Bose–Hubbard model on the striped square lattice at filling 1

Each site of the infinite striped square lattice (rows of A sites alternate with rows of B sites) holds any number of bosons, n = b†b. An A site (1/2 of all) has 2 AA bonds and 2 AB bonds, and a B site has 2 AB bonds and 2 BB bonds.
H = −Σ_AA K_ij − Σ_AB K_ij − ½ Σ_BB K_ij + Σ u_i, with K_ij = b_i†b_j + h.c. and u = (3/2)n(n − 1), to which B sites add n.
Bound e, the lowest energy per site at mean density ⟨n⟩ = 1.

Bounds and percentage ranges are rounded outwards (lower ends down, upper ends up). Gaps and other percentages come from the printed numbers.

Anderson's bound writes H as a sum of overlapping cluster Hamiltonians h, each at least its lowest level. A chemical potential handles the density: replacing u by v = u + 1.2n shifts e by 1.2. Each h conserves N = Σ n, so small N can be diagonalized (levels at or near the minimum are rounded down, to certified floors). For the tail of large N, h is bounded by a sum of one-site floors, since ±K_ij ≤ n_i + n_j.
An AA bond has h = −K₁₂ + ¼(v₁ + v₂). On |1, 1⟩, |2, 0⟩ (symmetrized) it is [0.6, −2; −2, 1.35]. For N = 0…4 the lowest levels are 0, −0.7, −1.06, −1.0623, −0.702. For whole n the floor is 0.375n² − 1.075n ≥ 0.7n − 2.05 on each end, so h ≥ 0.7N − 4.1, which is at least −0.6 from N = 5 on.
An AB bond, from A to B, has h = −K₁₂ + ¼v₁ + (1/3)v₂. On |0, 2⟩, |1, 1⟩, |2, 0⟩ it is [37/15, −√2, 0; −√2, 31/30, −√2; 0, −√2, 1.35]. For N = 0…3 the lowest levels are 0, −0.507, −0.6258, −0.338. For whole n the floor is 0.375n² − 1.075n ≥ 0.7n − 2.05 on A and 0.5n² − (23/30)n ≥ 0.7n − 29/30 on B, so h ≥ 0.7N − 181/60, which is at least −0.2167 from N = 4 on.
A BB bond has h = −½K₁₂ + (1/6)(v₁ + v₂). On |1, 1⟩, |2, 0⟩ (symmetrized) it is [11/15, −1; −1, 37/30]. For N = 0…2 the lowest levels are 0, −0.1334, −0.047. For whole n the floor is 0.25n² − (23/60)n ≥ 0.3n − 13/30 on each end, so h ≥ 0.3N − 13/15, which is at least 0.0333 from N = 3 on.
So e ≥ −1.2 + 1/2 × (−1.0623) − 0.6258 + 1/2 × (−0.1334) ≥ −2.424.

For the star of bonds around an A site, let h be 0.68u + 0.24n at the centre, plus the mean of 0.22u + 0.26n − K over its 2 AA neighbours, plus the mean of 0.46u + 0.36n − 1.4K over its 2 AB neighbours. For N = 0…8 the lowest levels are 0, −0.947, −1.527, −1.917, −2.163, −2.2817, −2.281, −2.164, −1.934, and none is below −1.593 from there to N = 12. For whole n the floor is 1.02n² − 3.18n ≥ 0.6n − 3.48 on the centre, 0.165n² − 0.535n ≥ 0.6n − 1.92 on each of 2 tips and 0.345n² − 0.635n ≥ 0.6n − 1.09 on each of 2 tips, so h ≥ 0.6N − 9.5, which is at least −1.7 from N = 13 on.
For the star of bonds around a B site, let h be 0.42u + 0.17n at the centre, plus the mean of 0.1u + 0.2n − 0.6K over its 2 AB neighbours, plus the mean of 0.12u + 0.17n − 0.5K over its 2 BB neighbours. For N = 0…8 the lowest levels are 0, −0.247, −0.408, −0.508, −0.557, −0.5598, −0.518, −0.433, −0.306, and none is below −0.137 from there to N = 12. For whole n the floor is 0.63n² − 1.14n ≥ 0.2n − 0.71 on the centre, 0.075n² − 0.275n ≥ 0.2n − 0.75 on each of 2 tips and 0.09n² − 0.195n ≥ 0.2n − 0.43 on each of 2 tips, so h ≥ 0.2N − 3.07, which is at least −0.47 from N = 13 on.
The stars add up to H with u replaced by u + 0.7n, so e ≥ −0.7 + 1/2 × (−2.2817) + 1/2 × (−0.5598) ≥ −2.121.

Trial states bound e from above. The best Gutzwiller product of one-site states that was found has probabilities P(0), P(1), … ≈ 0.194, 0.470, 0.272, 0.058, 0.006, <0.001, … with |⟨b⟩| = 1.06 on A, and 0.379, 0.470, 0.135, 0.015, 0.001, <0.001, … with |⟨b⟩| = 0.86 on B. From its unrounded amplitudes, on-site energy 1.3943 and hopping −3.3422 give e ≤ −1.947. Products of clusters of 2 sites, holding 1/2 of the AB bonds, give −1.959. Those of 4 sites, holding 1/2 of the AA bonds, 1/2 of the AB bonds and 1/2 of the BB bonds, give −1.968.

In the table, a cluster's bonds first have equal weights within a class, each with its share of its ends. Then each u, n and bond gets its own weight. The chemical potential is optimized for every entry. Sectors up to the listed N are certified one by one, on symmetric states, which hold the lowest level by Perron–Frobenius. Gaps from the reweighted bounds to −1.968 are relative to T = 3.34, the size of the hopping energy in the cluster product.
clusters | sites | N ≤ | states in the largest sector | e ≥ (equal) | e ≥ (reweighted) | gap | seconds
bonds | 2, 2, 2 | 24 | 25 | −2.424 | −2.375 | 12% | 0.5
4-rings | 4 | 10 | 146 | −2.191 | −2.191 | 6.7% | 0.2
stars | 5, 5 | 13 | 756 | −2.133 | −2.121 | 4.6% | 1
two 4-rings on one bond | 6, 6, 6 | 15 | 7872 | −2.117 | −2.105 | 4.1% | 4

Once averaged over the lattice's symmetries, a state has the same ⟨n⟩, ⟨u⟩ and ⟨K⟩ throughout each class, and reweighting exploits that. The optimum of the equally weighted two 4-rings on one bond has these uncertified averages (leaving out a cluster whose bonds' best weights are nearly 0, where any missing share lies):
part | averages | its best share of the class's u or K
α: 2 A sites of degree 2 | ⟨n⟩ = 1.23, ⟨u⟩ = 1.31 | 0.18
β: 1 A site of degree 3 | ⟨n⟩ = 1.24, ⟨u⟩ = 1.41 | 0.23
γ: 2 B sites of degree 2 | ⟨n⟩ = 0.78, ⟨u⟩ = 1.21 | 0.03
δ: 1 B site of degree 3 | ⟨n⟩ = 0.75, ⟨u⟩ = 1.17 | 0.05
2 AA bonds α–β | ⟨K⟩ = 2.34 | 0.56
2 AB bonds α–γ | ⟨K⟩ = 1.88 | 0.07
1 AB bond β–δ | ⟨K⟩ = 1.84 | 0.09
2 BB bonds δ–γ | ⟨K⟩ = 1.45 | <0.01
ε: 4 A sites of degree 2 | ⟨n⟩ = 1.32, ⟨u⟩ = 1.57 | 0.58
ζ: 2 B sites of degree 3 | ⟨n⟩ = 0.86, ⟨u⟩ = 1.45 | 0.92
2 AA bonds ε–ε | ⟨K⟩ = 2.52 | 0.43
4 AB bonds ε–ζ | ⟨K⟩ = 2.02 | 0.83
1 BB bond ζ–ζ | ⟨K⟩ = 1.61 | 1.00
After reweighting, ⟨u⟩ = 1.30 on A sites, ⟨u⟩ = 1.26 on B sites, ⟨K⟩ = 2.31 on AA bonds, ⟨K⟩ = 1.86 on AB bonds and ⟨K⟩ = 1.49 on BB bonds. Leaving the weights of n, of u or of the bonds unoptimized gives −2.107, −2.115 or −2.115. With all weights free, also making equivalent sites agree on every P(n) up to n = 4 adds nothing visible. Thus −2.105 ≤ e ≤ −1.968, and the Gutzwiller bound is too high by 0.62% to 4.8% of T.

With the hopping scaled by s, using reweighted stars:
s | e ≥ | Gutzwiller e ≤ | its largest |⟨b⟩|
1/4 | 0.232 | 0.332 | 0.85
1/2 | −0.473 | −0.340 | 1.00
3/4 | −1.280 | −1.124 | 1.05
5/4 | −2.977 | −2.791 | 1.08
3/2 | −3.843 | −3.647 | 1.08
2 | −5.590 | −5.378 | 1.09
As e is concave in s, the true hopping energy at s = 1 is at least (−5.59 + 1.968)/1 = −3.622 and at most (−1.968 + 0.473)/0.5 = −2.99.